Which operators carry a lower bound: 8 electrons in 7 orbitals of the nitrite ion with its O1–N and N–O3 bonds stretched to 1.45 Å

The nitrite ion (NO₂⁻, SMILES O=N[O-], with its heavy atoms numbered from the left), with its O1–N and N–O3 bonds stretched from 1.27 to 1.45 Å. We keep 8 electrons in 7 localized RHF/6-31G orbitals, and freeze the other 16. Filled in the mean field: 1 = σ(O1–N), 2 = σ(N–O3), 3 = π(O1–N), 4 = π(N–O3). Empty: 5 = π*(O1–N–O3), 6 = σ*(O1–N), 7 = σ*(N–O3).

Let a_p and b_p remove an up and a down electron from orbital p, and E_pq = a_p†a_q + b_p†b_q. Then H = Σ h_pq E_pq + ½ Σ (pq|rs) (E_pq E_rs − δ_qr E_ps) is defined by these rounded integrals, with h_pq = h_qp and (pq|rs) = (qp|rs) = (rs|pq). Any others are set to zero. That can drop small repulsion integrals, apart from their mean field, which we add to h. With that and the rounding, this H is only a model of the active space. Energies are in millihartree.
h11 = −3940, h22 = −3940, h33 = −3048, h44 = −3048, h55 = −3151, h66 = −3108, h77 = −3108, h12 = −163, h16 = 145, h17 = −100, h26 = 100, h27 = −145, h34 = −147, h35 = 182, h45 = 182, h67 = 49
(11|11) = 734, (11|22) = 445, (11|33) = 549, (11|44) = 317, (11|55) = 516, (11|66) = 686, (11|77) = 435, (22|22) = 734, (22|33) = 317, (22|44) = 549, (22|55) = 516, (22|66) = 435, (22|77) = 686, (33|33) = 617, (33|44) = 258, (33|55) = 422, (33|66) = 562, (33|77) = 314, (44|44) = 617, (44|55) = 422, (44|66) = 314, (44|77) = 562, (55|55) = 560, (55|66) = 514, (55|77) = 514, (66|66) = 692, (66|77) = 432, (77|77) = 692
(12|12) = 22, (13|13) = 39, (15|15) = 24, (16|16) = 209, (17|17) = 20, (24|24) = 39, (25|25) = 24, (26|26) = 20, (27|27) = 209, (34|34) = 15, (35|35) = 114, (36|36) = 25, (45|45) = 114, (47|47) = 25, (56|56) = 27, (57|57) = 27, (67|67) = 22
(11|12) = 24, (11|26) = −35, (11|27) = 124, (11|34) = 20, (11|45) = −97, (22|12) = 24, (22|16) = −124, (22|17) = 35, (22|34) = 20, (22|35) = −97, (33|16) = 113, (33|26) = −26, (33|27) = 62, (33|35) = 120, (33|45) = −69, (44|16) = −62, (44|17) = 26, (44|27) = −113, (44|35) = −69, (44|45) = 120, (55|12) = 15, (55|16) = −88, (55|27) = 88, (55|34) = 30, (55|35) = −67, (55|45) = −67, (66|16) = 27, (66|26) = −27, (66|27) = 118, (66|35) = 36, (66|45) = −93, (77|16) = −118, (77|17) = 27, (77|27) = −27, (77|35) = −93, (77|45) = 36
(12|16) = −22, (12|17) = 17, (12|26) = −17, (12|27) = 22, (12|67) = −15, (13|36) = 15, (13|56) = 26, (15|36) = 16, (15|56) = −16, (16|27) = −57, (16|34) = −36, (16|35) = 123, (16|45) = 26, (16|67) = −16, (17|67) = −17, (24|47) = −15, (24|57) = −26, (25|47) = −16, (25|57) = 16, (26|67) = 17, (27|34) = 36, (27|35) = −26, (27|45) = −123, (27|67) = 16, (34|35) = −30, (34|45) = −30

E₀ is the lowest energy of this finite-basis H for 8 electrons with total spin 0. ⟨H⟩ is linear in the moments γ_pq = ⟨E_pq⟩ and Γ(pq|rs) = ⟨E_pq E_rs⟩ − δ_qr γ_ps, the spin-free one- and two-electron reduced density matrices (RDMs). As H is real, we can take the state to be real, with γ_pq = γ_qp and Γ(pq|rs) = Γ(rs|pq) = Γ(qp|sr). Minimizing ⟨H⟩ over all values of the moments that meet a chosen set of necessary conditions is a semidefinite program, and gives a lower bound (the variational 2-RDM method, or bootstrap).

Our operators are the excitations E_pq, the triplet excitations M_pq = √6 b_p†a_q, the singlet pairs S_pq = b_q a_p + b_p a_q, the triplet pairs T_pq = √6 a_q a_p, the hole pairs S† and T†, and c_p = √2 a_p and c†. The square roots only clear fractions. Averaging a state over all directions of its spin leaves γ and Γ unchanged, so we always do so, for trial states too. Then γ and Γ determine the averages of our operators' products. Normal ordering gives
⟨E_pq†E_rs⟩ = δ_pr γ_qs + Γ(qp|rs)
⟨M_pq†M_rs⟩ = 3δ_pr γ_qs − Γ(qp|rs) − 2Γ(qs|rp)
⟨S_pq†S_rs⟩ = Γ(pr|qs) + Γ(ps|qr)
⟨T_pq†T_rs⟩ = Γ(pr|qs) − Γ(ps|qr)
For holes, add 2δ_pq w_rs + 2δ_rs w_pq − δ_ps w_rq − δ_rq w_ps to each Γ(pq|rs), where w = δ − γ.

The N-representability conditions that we impose are:
- Sum rules, two for the number of electrons and one for the total spin: R = Σ γ_pp − 8, R_pq = Σ_r Γ(pq|rr) − 7γ_pq and V_pq = Σ_r Γ(pr|rq) + 2γ_pq are zero.
- Box bounds: 0 ≤ γ_pp ≤ 2, 0 ≤ Γ(pp|qq) ≤ 4, and any other γ is within ±1 and Γ within ±2.
- ⟨A†A⟩ ≥ 0 for each single operator A above.
- The square O†O has ⟨O†O⟩ ≥ 0 for every real combination O of the operators in a chosen basis, so that their moment matrix ⟨A†B⟩ is positive semidefinite. It has a block for each type of operator, and the constant 1 counts as type E. Complete blocks give the P (S, T), Q (S†, T†) and G (E, M) conditions.

This H is small enough to diagonalize, so we do that first. To make a trial state, we take the main kets of the exact lowest state, and optimize and round their amplitudes. This trial state, which we don't normalize, gives an upper bound. In its kets, pq creates the singlet pair a_p†b_q† + a_q†b_p†, and pp creates a_p†b_p†.
ψ = 200|11 22 33 44⟩ − 30|11 22 33 55⟩ − 30|11 22 44 55⟩ − 22|11 22 33 45⟩ − 22|11 22 35 44⟩ − 20|11 33 44 77⟩ − 20|22 33 44 66⟩ − 13|11 22 34 55⟩ + 13|11 27 33 45⟩ − 13|16 22 35 44⟩ − 6|11 27 33 44⟩ + 6|11 27 33 55⟩ + 6|16 22 33 44⟩ − 6|16 22 44 55⟩ − 5|11 22 33 77⟩ − 5|11 22 44 66⟩ − 5|11 24 33 57⟩ + 5|11 27 34 55⟩ + 5|13 22 44 56⟩ − 5|16 22 34 55⟩ + 4|11 33 55 77⟩ + 4|16 27 33 44⟩ + 4|22 44 55 66⟩ − 3|11 33 44 55⟩ + 3|11 44 55 77⟩ − 3|22 33 44 55⟩ + 3|22 33 55 66⟩ + 2|11 26 35 44⟩ + 2|11 27 35 44⟩ + 2|11 35 44 77⟩ − 2|16 22 33 45⟩ + 2|16 27 34 55⟩ + 2|16 35 44 77⟩ − 2|17 22 33 45⟩ + 2|22 33 45 66⟩ − 2|27 33 45 66⟩ + 2|33 44 66 77⟩ + |16 33 45 77⟩ − |27 35 44 66⟩
Its energy is U ≈ −15898.082, and its correlation energy, counted from its first ket, is 158. The orbitals hold 1.95, 1.95, 1.90, 1.90, 0.19, 0.05 and 0.05 electrons, each rounded separately. By the gap we mean U minus the lower bound, and by a gain or loss a rise or fall of the lower bound. We also use E₀ to judge our progress and decide when to stop.

We start with all 211 operators in the basis. The bound is then −15917.74, and the gap is 19.66. Adding the T1 and T2 conditions as well, ⟨O†O + OO†⟩ ≥ 0 for every cubic O, would leave 4.69. The question is which of our operators the bound needs, if we let the gap grow to a limit of about 84. Choices are made before rounding, and ties or very near ties are broken arbitrarily. Gains, losses and computed bounds follow from the rounded gaps, so a very small gain or loss shows as zero. Moments, matrix entries, weights and other diagnostics are each rounded from unrounded values, so they can disagree in the last digits, or show as zero when small. Numbers are computed in floating point unless they are called proved. Proved bounds are rounded outwards, and the windows between them come from the printed numbers, as do percentages. By the minimizer we mean the optimal moments, taken near their analytic centre if they aren't unique.

Leaving aside the smallest blocks:
block | operators | gap without it | gap with no other block
E | 50 | 530 | 147.8
M | 49 | 29.33 | 4319
S | 28 | 22.56 | 9015
S† | 28 | 42.9 | 7836
T | 21 | 19.66 | 16976
T† | 21 | 23.77 | 16546

The dual solution is a certificate: it writes ⟨H⟩ as the bound plus nonnegative terms, such as weighted squares. A term's slack is its value in ψ, so the slacks add up to the gap and show where the bound, or ψ, falls short. In a tight certificate, an operator's square can therefore have a large weight only if the operator nearly annihilates ψ. A certificate's split into squares isn't unique, so squares that we quote in different places can come from different splits.

These are some of the certificate's main squares:
weight | operator | slack
407 | E16 + 0.37 E35 − 0.35 E22 + 1.03 + … | 2.6
401 | E27 − 0.52 E77 − 0.47 E44 + 1.92 + … | 2.6
154 | E77 + 0.95 E22 + 0.75 E44 − 3.97 + … | 2.0
69 | M77 + 0.94 M22 + 0.52 M33 + 0.5 M55 + … | 0.7
44 | E55 + 0.92 E33 + 0.86 E44 − 3.35 + … | 0.7
Since E16 puts an electron into the nearly full σ(O1–N), it nearly annihilates ψ, and its square averages to only 0.075 there.
Since E27 puts an electron into the nearly full σ(N–O3), it nearly annihilates ψ, and its square averages to only 0.075 there.
The sum E22 + E77 counts the electrons in σ(N–O3) and σ*(N–O3) together, and that number fluctuates much less than its parts: its variance is 0.0035 in ψ, against 0.068 for E77 alone.

Losses from leaving out sum rules instead: the R_pp → 0.00; the other R_pq → 0.00; the spin rules → 0.67; all but R → 3.94.

We first remove the whole of blocks T, c and c†, which leaves a gap of 19.66. We then try removing each operator in turn, and drop E11, E24, E64, E73, M13, M14, M23, M24, M31, M41, M42, M56, M57, M62, M64, M66, M71, M73, S12, S13, S14, S15, S17, S23, S24, S25, S26, S36, S37, S46, S47, S56, S57, S67 and S67†, which add little. That leaves a gap of 20.07. From here we remove one operator at a time. Removing an operator is like adding an infinite ε to its diagonal entry in the moment matrix. As ε grows, the bound falls at the rate Z, the operator's diagonal entry in the certificate's Gram matrix. But Z shrinks as other operators take over, at first over the range r = −Z/(dZ/dε). So Zr is a rough guide to the loss. It is usually too low, and far too low if the others can't take over fully. One extra solve gives Z and r for every operator, from the interior-point solver's Hessian on the central path at a barrier weight of gap/200. The first time, we try every removal by solving again. After that we try the four with the least Zr, five at random, and those that lost least when last tried. We take the one that loses least, and the tables show it with a random sample of the others that we tried.

Next we remove these, with the gap after each: M32 → 20.10; T12† → 20.12; E13 → 20.15; M65 → 20.21; M75 → 20.28; T34† → 20.36; T67† → 20.44; E63 → 20.54; E74 → 20.64; E23 → 20.76; S26† → 20.86; S46† → 20.98; E41 → 21.11; E14 → 21.25; S12† → 21.36; E32 → 21.52; M76 → 21.70; T26† → 21.91; E65 → 22.07; E75 → 22.19; S37† → 22.37; M51 → 22.57; M36 → 22.64; M63 → 22.65; M15 → 22.80; M46 → 22.85; M52 → 22.96; M47 → 22.98; S34 → 23.01; M25 → 23.01; M37 → 23.01; M74 → 23.01; S34† → 23.01; E46 → 23.11; E37 → 23.25; T17† → 23.40; S17† → 23.67; E31 → 24.05; E51 → 24.26; E42 → 24.63; E52 → 24.80; E57 → 25.11; E56 → 25.28.

With 98 operators left, the gap is 25.28. We try 10 removals, and show 8.
operator | Z | r | Zr | loss
E62 | 0.26 | 1.3 | 0.34 | 0.79
E72 | 14 | 1.9 | 27 | 52.0
M11 | 8.4 | 0.059 | 0.50 | 0.53
S45 | 2.5 | 0.16 | 0.40 | 1.45
S15† | 8.3 | 0.030 | 0.25 | 0.41
S25† | 8.7 | 0.029 | 0.25 | 0.41
S56† | 2.3 | 1.2 | 2.8 | 4.07
T47† | 18 | 0.21 | 3.8 | 3.29
We remove S25†, which puts a singlet pair into σ(N–O3) and π*(O1–N–O3).
The new minimizer has Γ(11|44) = 3.61 (3.71 in ψ) and Γ(25|52) = −0.27 (−0.19 in ψ; coefficient 24 in ⟨H⟩, counting every term with this moment). For A = S14† and B = S25†,
⟨A†A⟩ = 2 − γ11 − γ44 + Γ(11|44) + Γ(14|41) = 0.008
⟨A†B⟩ = Γ(12|45) + Γ(15|42) = −0.034, ⟨B†B⟩ = 2 − γ22 − γ55 + Γ(22|55) + Γ(25|52) = 0.011
So O = A + 0.9B has ⟨O†O⟩ = −0.044, against 0.020 in ψ.

Next we remove these, with the gap after each: T37† → 26.20; S15† → 26.69; T46† → 27.20; M11 → 27.72.

With 93 operators left, the gap is 27.72. We try 11 removals, and show 7.
operator | Z | r | Zr | loss
E54 | 18 | 2.9 | 52 | 74.7
E62 | 0.26 | 1.5 | 0.39 | 0.83
M22 | 48 | 0.088 | 4.2 | 5.9
M26 | 5.3 | 0.11 | 0.58 | 1.62
S27 | 18 | 0.12 | 2.2 | 5.1
S44 | 0.28 | 1.6 | 0.45 | 0.70
S45 | 2.7 | 0.15 | 0.41 | 1.41
We remove S44, which takes a singlet pair from π(N–O3).

Next we remove these, with the gap after each: S33 → 29.21; E62 → 30.0; E47 → 30.7; E25 → 30.8.

With 88 operators left, the gap is 30.8. We try 10 removals, and show 7.
operator | Z | r | Zr | loss
E15 | 21 | 0.024 | 0.50 | 0.8
E61 | 15 | 2.0 | 30 | 56.2
E71 | 0.28 | 1.7 | 0.48 | 0.9
M26 | 5.2 | 0.078 | 0.41 | 1.6
S16† | 14 | 0.049 | 0.69 | 60.5
S56† | 2.0 | 1.1 | 2.2 | 3.7
T16† | 44 | 0.027 | 1.2 | 2.0
We remove E15, which moves an electron from π*(O1–N–O3) to σ(O1–N).
The new minimizer has Γ(15|51) = −0.262 (−0.19 in ψ; coefficient 24 in ⟨H⟩), Γ(36|63) = −0.079 (−0.04 in ψ; coefficient 25 in ⟨H⟩), Γ(15|63) = −0.019 (−0.003 in ψ; coefficient 32 in ⟨H⟩), γ55 = 0.262 and γ66 = 0.079. For O = E15 + E36,
⟨O†O⟩ = [γ55 + Γ(15|51)] + [γ66 + Γ(36|63)] + 2Γ(15|63) = 0.000 + 0.000 − 0.038 = −0.038, against 0.012 in ψ.

Next we remove these, with the gap after each: E36 → 31.6; E71 → 32.5.

With 85 operators left, the gap is 32.5. We try 11 removals, and show 7.
operator | Z | r | Zr | loss
M17 | 4.7 | 0.11 | 0.52 | 1.2
M21 | 6.7 | 0.31 | 2.1 | 2.9
M26 | 5.4 | 0.083 | 0.45 | 1.6
M67 | 2.6 | 0.20 | 0.52 | 1.1
S23† | 16 | 0.043 | 0.69 | 1.2
S55† | 4.9 | 1.3 | 6.4 | 21.6
T24† | 16 | 0.062 | 1.0 | 0.8
We remove T24†, which puts a triplet pair into σ(N–O3) and π(N–O3). That makes the constant matter more: its loss rises from 166.0 to 292.
The new minimizer has γ34 = 0.040 (0.012 in ψ; coefficient −294 in ⟨H⟩) and Γ(22|44) = 3.63 (3.73 in ψ). For A = T24† and B = T23†,
⟨A†A⟩ = 6 − 3γ22 − 3γ44 + Γ(22|44) − Γ(24|42) = 0.02
⟨A†B⟩ = −3γ34 + Γ(22|34) − Γ(23|42) = −0.12, ⟨B†B⟩ = 6 − 3γ22 − 3γ33 + Γ(22|33) − Γ(23|32) = 0.07
So O = A + 0.8B has ⟨O†O⟩ = −0.13, against 0.038 in ψ.

Next we remove T57†, which leaves a gap of 33.9.

With 83 operators left, the gap is 33.9. We try 9 removals, and show 5.
operator | Z | r | Zr | loss
M12 | 6.8 | 0.28 | 1.9 | 2.8
M17 | 4.2 | 0.11 | 0.46 | 0.6
S27 | 17 | 0.15 | 2.6 | 5.0
S55 | 3.3 | 1.9 | 6.3 | 41.6
S56† | 2.0 | 1.1 | 2.2 | 3.6
We remove M17, which moves an electron from σ*(N–O3) to σ(O1–N) and flips its spin. That makes E44 matter more: its loss rises from 466 to 822.
The new minimizer has Γ(12|77) = 0.05 (0.00 in ψ; coefficient 0 in ⟨H⟩) and Γ(22|77) = 0.064 (0.032 in ψ). For A = M27, B = M17 and C = M72,
⟨A†A⟩ = 3γ77 − 2Γ(22|77) − Γ(27|72) = 0.10
⟨A†B⟩ = −2Γ(12|77) − Γ(17|72) = −0.084, ⟨B†B⟩ = 3γ77 − 2Γ(11|77) − Γ(17|71) = 0.05
⟨A†C⟩ = −3Γ(27|27) = 0.65, ⟨B†C⟩ = −3Γ(17|27) = 0.12, ⟨C†C⟩ = 3γ22 − 2Γ(22|77) − Γ(27|72) = 5.64
So O = A + 0.9B − 0.1C has ⟨O†O⟩ = −0.11, against 0.011 in ψ.

Next we remove these, with the gap after each: M67 → 35.5; M54 → 36.4; S45 → 37.5; T25† → 38.5; T47† → 38.9.

With 77 operators left, the gap is 38.9. We try 9 removals, and show 8.
operator | Z | r | Zr | loss
M22 | 54 | 0.12 | 6.5 | 8.9
M53 | 0.52 | 1.4 | 0.73 | 1.6
S11 | 1.1 | 2.1 | 2.3 | 3.0
S22 | 0.88 | 1.9 | 1.7 | 2.4
S14† | 20 | 0.046 | 0.92 | 1.9
S23† | 15 | 0.043 | 0.65 | 0.8
S35† | 36 | 0.20 | 7.2 | 8.4
S47† | 13 | 0.13 | 1.7 | 1.1
We remove S23†, which puts a singlet pair into σ(N–O3) and π(O1–N).
The new minimizer has Γ(22|33) = 3.60 (3.71 in ψ) and Γ(26|33) = 0.05 (0.00 in ψ; coefficient −52 in ⟨H⟩). For A = S23† and B = S36†,
⟨A†A⟩ = 2 − γ22 − γ33 + Γ(22|33) + Γ(23|32) = 0
⟨A†B⟩ = −γ26 + Γ(23|36) + Γ(26|33) = 0.067, ⟨B†B⟩ = 2 − γ33 − γ66 + Γ(33|66) + Γ(36|63) = 0.07
So O = A − 0.6B has ⟨O†O⟩ = −0.055, against 0.027 in ψ.

Next we remove these, with the gap after each: S47† → 40.6; T14† → 41.9; S14† → 42.2; T56† → 43.5; T23† → 44.3.

With 71 operators left, the gap is 44.3. We try 10 removals, and show 6.
operator | Z | r | Zr | loss
E33 | 100 | 0.064 | 6.4 | 147.4
M26 | 6.0 | 0.13 | 0.78 | 1.0
M34 | 3.0 | 0.49 | 1.5 | 2.1
M53 | 0.44 | 1.1 | 0.48 | 0.8
S44† | 60 | 0.37 | 22 | 202.4
S77† | 1.7 | 2.4 | 4.1 | 50.8
We remove M53, which moves an electron from π(O1–N) to π*(O1–N–O3) and flips its spin. That makes S56† matter more: its loss rises from 4.7 to 14.0.
The new minimizer has Γ(23|56) = 0.06 (0.00 in ψ; coefficient 0 in ⟨H⟩) and Γ(33|55) = 0.31 (0.24 in ψ). For A = M26, B = M35, C = M12 and D = M53,
⟨A†A⟩ = 3γ66 − 2Γ(22|66) − Γ(26|62) = 0.040
⟨A†B⟩ = −2Γ(23|56) − Γ(26|53) = −0.074, ⟨B†B⟩ = 3γ55 − 2Γ(33|55) − Γ(35|53) = 0.263
⟨A†C⟩ = −3Γ(12|62) = −0.026, ⟨B†C⟩ = −Γ(12|53) − 2Γ(13|52) = −0.080, ⟨C†C⟩ = 3γ22 − 2Γ(11|22) − Γ(12|21) = 0.19
⟨A†D⟩ = −2Γ(25|36) − Γ(26|35) = −0.026, ⟨B†D⟩ = −3Γ(35|35) = 0.94, ⟨C†D⟩ = −Γ(12|35) − 2Γ(15|32) = −0.05, ⟨D†D⟩ = 3γ33 − 2Γ(33|55) − Γ(35|53) = 4.96
So O = A + 0.9B + 0.4C − 0.2D has ⟨O†O⟩ = −0.050, against 0.092 in ψ.

Next we remove these, with the gap after each: M26 → 46.1; T36† → 47.1; T13† → 48.1; T15† → 48.1; M21 → 49.1; M12 → 50.0.

With 64 operators left, the gap is 50.0. We try 11 removals, and show 6.
operator | Z | r | Zr | loss
E35 | 92 | 0.38 | 35 | 376
M34 | 3.2 | 0.55 | 1.8 | 2.6
M35 | 14 | 0.28 | 3.9 | 99.0
M45 | 17 | 0.32 | 5.4 | 102.0
M61 | 0.59 | 2.7 | 1.6 | 2.8
S35 | 2.7 | 0.33 | 0.89 | 1.3
We remove S35, which takes a singlet pair from π(O1–N) and π*(O1–N–O3).
The new minimizer has Γ(36|56) = 0.18 (0.00 in ψ; coefficient 0 in ⟨H⟩), Γ(33|55) = 0.31, Γ(35|53) = −0.07 and Γ(66|66) = 0.06. For O = S66 − 0.9 S35,
⟨O†O⟩ = 2Γ(66|66) + 0.81[Γ(33|55) + Γ(35|53)] − 3.6Γ(36|56) = 0.12 + 0.19 − 0.65 = −0.34, against 0.17 in ψ.

Next we remove these, with the gap after each: M61 → 54.1; S36† → 55.3; S22 → 58.0.

With 60 operators left, the gap is 58.0. We try 8 removals, and show 6.
operator | Z | r | Zr | loss
E16 | 332 | 0.62 | 206 | 504
M22 | 20 | 0.11 | 2.2 | 7.1
M34 | 3.6 | 0.65 | 2.3 | 3.0
M43 | 3.7 | 0.64 | 2.4 | 3.4
S11 | 1.1 | 1.8 | 2.0 | 3.4
S11† | 50 | 0.31 | 16 | 96.7
We remove M34, which moves an electron from π(N–O3) to π(O1–N) and flips its spin.
The new minimizer has Γ(23|47) = −0.29 (0.00 in ψ; coefficient 0 in ⟨H⟩), γ44 = 1.82, γ77 = 0.12, Γ(22|77) = 0.10, Γ(27|43) = −0.01, Γ(27|72) = 0.00, Γ(33|44) = 3.26 and Γ(34|43) = −1.61. For O = M27 − 0.7 M34,
⟨O†O⟩ = [3γ77 − 2Γ(22|77) − Γ(27|72)] + 0.49[3γ44 − 2Γ(33|44) − Γ(34|43)] + 1.4[2Γ(23|47) + Γ(27|43)] = 0.16 + 0.27 − 0.83 = −0.40, against 0.21 in ψ.

Next we remove these, with the gap after each: M43 → 62.0; S11 → 65.2; S27 → 68.7.

With 56 operators left, the gap is 68.7. We try 9 removals, and show 7.
operator | Z | r | Zr | loss
1 | 4995 | 0.0057 | 28 | 804
E26 | 90 | 0.25 | 23 | 417
E44 | 285 | 0.20 | 57 | 1680
M22 | 16 | 0.14 | 2.2 | 5.6
M33 | 35 | 0.36 | 13 | 13.7
M77 | 14 | 0.14 | 2.0 | 4.8
S16 | 7.3 | 0.22 | 1.6 | 3.1
We remove S16, which takes a singlet pair from σ(O1–N) and σ*(O1–N).
The new minimizer has Γ(15|65) = 0.20 (0.00 in ψ; coefficient −32 in ⟨H⟩), Γ(11|66) = 0.09, Γ(16|61) = 0.02 and Γ(55|55) = 0.21. For O = S16 − 0.7 S55,
⟨O†O⟩ = [Γ(11|66) + Γ(16|61)] + 0.98Γ(55|55) − 2.8Γ(15|65) = 0.11 + 0.21 − 0.56 = −0.24, against 0.17 in ψ.

Next we remove M77, which leaves a gap of 76.3.

Every removal that we try now would take the gap past our limit, so we stop. A check of all the removals shows that the cheapest, of M22, would raise it to 85.0. We end with these 54 operators, for which the bound is −15974.4 and the gap is 76.3:
Block E: 1, E12, E16, E17, E21, E22, E26, E27, E33, E34, E35, E43, E44, E45, E53, E54, E55, E61, E66, E67, E72, E76, E77
Block M: M16, M22, M27, M33, M35, M44, M45, M55, M72
Block S: S55, S66, S77
Block S†: all but S12†, S14†, S15†, S17†, S23†, S25†, S26†, S34†, S36†, S37†, S46†, S47† and S67†
Block T†: T16†, T27†, T35†, T45†

Losses don't add. Two operators that can stand in for each other lose more together than the sum, and two that need each other lose less. We try a random 40 of the 737 pairs that share an orbital or a block. These are the three that lose most relative to the sum, the two that lose least, and three more at random:
A | B | without A | without B | without both
E17 | E55 | 420 | 297 | 765
E21 | E72 | 70.7 | 56.3 | 205.4
E45 | S57† | 380 | 19.9 | 386
M33 | M44 | 16.3 | 13.3 | 135.0
M35 | S35† | 98.0 | 171.7 | 272
M72 | S24† | 10.0 | 19.9 | 78.9
S55 | S66 | 37.4 | 24.6 | 37.4
S11† | S33† | 176.5 | 200.3 | 300

The sum-of-squares certificate for the conditions that we chose, rounded to rational numbers and verified in exact arithmetic, proves E₀ ≥ −15974.4. These are some of its main squares:
weight | operator | slack
360 | E27 − 0.52 E44 − 0.37 E77 + 1.55 + … | 6
345 | E16 + 0.29 E33 − 0.28 E77 + 0.3 + … | 8
259 | E22 + 0.83 E77 + 0.55 E44 − 3.28 + … | 7
104 | E44 + 0.73 E55 + 0.6 E33 − 3.17 + … | 2
65 | S33† + 0.38 S35† + 0.19 S55† + 0.15 S11† + … | 2
60 | S44† + 0.25 S45† + 0.2 S55† − 0.19 S35† + … | 2
The sum E22 + E77 counts the electrons in σ(N–O3) and σ*(N–O3) together, and that number fluctuates much less than its parts: its variance is 0.0035 in ψ, against 0.066 for E22 alone.

With the trial state, we have proved −15974.4 ≤ E₀ ≤ −15898.0, a window of 76.4, or 48% of ψ's correlation energy. Our earlier diagonalization gave E₀ ≈ −15900.9, so the lower bound is off by 73.5 and the upper by 2.9.